Two qubits with XX coupling, and one mode with transverse coupling

With Pauli matrices X, Y, Z and an untruncated oscillator a, in units of a's quantum,
H = 0.5(Z₁ + Z₂) + 0.25X₁X₂ + a†a + 0.4(X₁ + X₂)(a + a†).
Bound the ground energy E from below, by sums of squares and by constraints on the ground state's moments.

Bounds are rounded outwards (lower ones down, upper ones up). Gaps and percentages come from the printed numbers, unless stated otherwise.

H is real and commutes with Z₁Z₂(−1)^(a†a) and the relabelling (2 → 1, 1 → 2). A Ritz state with up to 8 quanta gives E ≤ −1.16981804, which is S ≈ 0.139 below the uncoupled level at −1.031. Dropping the square A†A with A = 0.4(X₁ + X₂) + a leaves −0.32 + 0.5(Z₁ + Z₂) − 0.07X₁X₂, so E ≥ −1.3225, a gap of 1.1 S.

Any other squares A†A may be dropped too, if what remains acts on the qubits alone. Letting A combine a, a† and qubit operators of the same symmetry gives −1.1721, closing 99% of that gap. Further terms in A, the best pair first, with the runners-up in brackets:
X₁X₂a and X₁X₂a†: −1.17053, 99.5% closed (in their place, the pair with Z₁Z₂a would reach about −1.17089 and that with Y₁Y₂a −1.17128).

Pruned and rounded, such a certificate is H = R + Σ Qᵢⱼvᵢ†vⱼ, with Q positive semidefinite and given by its lower triangle:
v = (X₁ + X₂, i(Y₁ + Y₂), a, a†),
Q = [0.226; −0.143, 0.114; 0.306, −0.087, 0.927; 0.094, −0.087, 0, 0.073].
Expanding reproduces H's terms with oscillators, here up to adjoints and relabelling:
X₁a: 0.306 + 0.094 = 0.4
a†a: 0.927 + 0.073 = 1
iY₁a: 0.087 − 0.087 = 0
What remains is R = −0.753 + 0.214(Z₁ + Z₂) − 0.202X₁X₂ − 0.228Y₁Y₂, whose lowest eigenvalue gives E ≥ −1.183. This short version closes 91% of the first gap.

Allowing every A that is linear in the oscillator is the same as minimizing ⟨H⟩ over moments of degree 2 with all ⟨A†A⟩ ≥ 0, and gives −1.169871. An eigenstate also has ⟨[H, O]⟩ = 0, which that optimum violates. For example, with shares from unrounded bounds:
[H, X₁X₂a²] = −0.8(X₁a + X₂a) − 2X₁X₂a² + i(X₁Y₂a² + Y₁X₂a²) has the mean −0.0015. Imposed alone, it closes under 1% of what is left.
[H, X₁a] = −0.4 − 0.4X₁X₂ − X₁a + iY₁a has the mean 3.5e-4. Imposed alone, it closes under 1% of what is left.
[H, iY₁Z₂a] = 0.4(Y₁Y₂ − Z₁Z₂) + X₁Z₂a − iY₁Z₂a + 0.8(Y₁Y₂a² + Y₁Y₂a†a − Z₁Z₂a² − Z₁Z₂a†a) has the mean 3.5e-4. Imposed alone, it closes under 1% of what is left.
A ground state has ⟨O†[H, O]⟩ ≥ 0 as well, since O cannot lower its energy. One case limits the fourth moment:
O = a²: ⟨0.8(X₁a†²a + X₂a†²a) + 2a†²a²⟩ ≤ 0.

In the table O runs over the products whose commutator fits the degree, and ⟨Oᵢ†[H, Oⱼ]⟩ is a positive matrix.
constraints | moments | lower bound | gap/S | time
degree 2: squares | 19 | −1.169871 | 3.8e-4 | 9 ms
and [H, O] | 19 | −1.169853 | 2.5e-4 | 10 ms
and O†[H, O] | 19 | −1.169853 | 2.5e-4 | 30 ms
degree 4: squares alone | 44 | −1.169871 | 3.8e-4 | 30 ms
and O†[H, O] for O = a² | 44 | −1.1698238 | 4.1e-5 | 20 ms
and [H, O] | 44 | −1.1698208 | 2.0e-5 | 30 ms
and O†[H, O] | 44 | −1.16981807* | 2.2e-7 | 60 ms
*Proved, but the solver was too inaccurate to tell whether these constraints give more.
Squares of degree 4 alone gain nothing, as their quartic terms cannot cancel. The solver's residuals are bounded with the ground state's ‖aᵏψ‖ ≤ 0.8ᵏ, which follows from taking those powers for O. Maximizing ⟨H⟩ under the last row's constraints gives E ≤ −1.1698180 with no trial state.

With ⟨H⟩ held below the Ritz bound, the sixth row encloses these moments of the equal mixture of ground states:
moment | first row's optimum (uncertified) | proved
⟨Z₁⟩ | −0.917 | [−0.9168, −0.9167]
⟨X₁X₂⟩ | 0.011 | [0.0104, 0.0105]
⟨X₁a⟩ | −0.228 | [−0.2282, −0.2281]
⟨a²⟩ | 0.183 | [0.1825, 0.1826]
⟨a†a⟩ | 0.110 | [0.1094, 0.1095]